A Delsarte–Yudin test of an extended cyclic code of length 64 and dimension 7 over GF(2) as a ground state of exp(−4r²) on S⁶³

N = 128 classical particles lie on the unit sphere in ℝ⁶⁴, and r is the chord between two. The energy E sums exp(−4r²) over all 8128 pairs, and E₀ is its minimum. The candidate is the sequences of length 63 over GF(2) that obey the linear recurrence with characteristic polynomial z⁷ + z⁵ + z³ + 1, each followed by its sum, with each symbol replaced by ±1 and the whole vector normalized.

Bounds are rounded outwards (lower ones down, upper ones up).

Words that differ in w places have the inner product 1 − (1/32)w. The code is linear, and listing it gives each word's partners as 126 at w = 32, 1 at w = 64.

With t = x·y = 1 − r²/2, a pair has f(t) = exp(8t − 8). The zonal polynomials of S⁶³ are P₁ = t, P₂ = (64t² − 1)/63, P₃ = (22t³ − t)/21, P₄ = (1496t⁴ − 132t² + 1)/1365, … Decimals are calculated from unrounded values, and then rounded.
t | partners n | f | P₂ | P₃ | P₄
−1 | 1 | 1.1253517×10⁻⁷ | 1 | −1 | 1
0 | 126 | 0.00033546263 | −1/63 | 0 | 1/1365
So E/N = ½ Σ n f = 0.021134202. The candidate's structure factors S_k = 1 + Σ n P_k are S₁ = 0, S₂ = 0, S₃ = 0, S₄ = 136/65, so it's a 3-design. Any configuration's S_k are sums of squares, and for h = Σ c_k P_k,
2E/N = 128c₀ − h(1) + Σ n (f − h) + Σ_(k≥1) c_k S_k.
A bound needs h ≤ f and c₁, c₂, … ≥ 0.

Equality needs h to touch f at each of the candidate's values of t, tangentially except at −1. That takes degree 2, which the design's strength covers. The divided differences of f at −1, 0, 0 are
order 0: 1.1253517×10⁻⁷, 0.00033546263, 0.00033546263
order 1: 0.00033535009, 0.002683701
order 2: 0.0023483509
Newton's products expand as
t + 1 = 1 + P₁
(t + 1)t = 1/64 + P₁ + (63/64) P₂
So h = 0.00037215561 + 0.002683701 P₁ + 0.0023116579 P₂. The slack f − h = (t + 1)t² f⁽³⁾(ξ)/6 is nonnegative, like every derivative of f.

Hence E₀/N ≥ (128c₀ − h(1))/2 ≈ (128 × 0.00037215561 − 0.005367515)/2. Both slack sums vanish exactly on the candidate, so it is a ground state, and 0.0211342 ≤ E₀/N ≤ 0.0211343. Newton's products have no negative coefficient on P₁, P₂, …, so the proof works for every f with nonnegative derivatives: the candidate is universally optimal in Cohn and Kumar's sense.

Lower degrees give 0.0200 (degree 1, contacts at −0.008).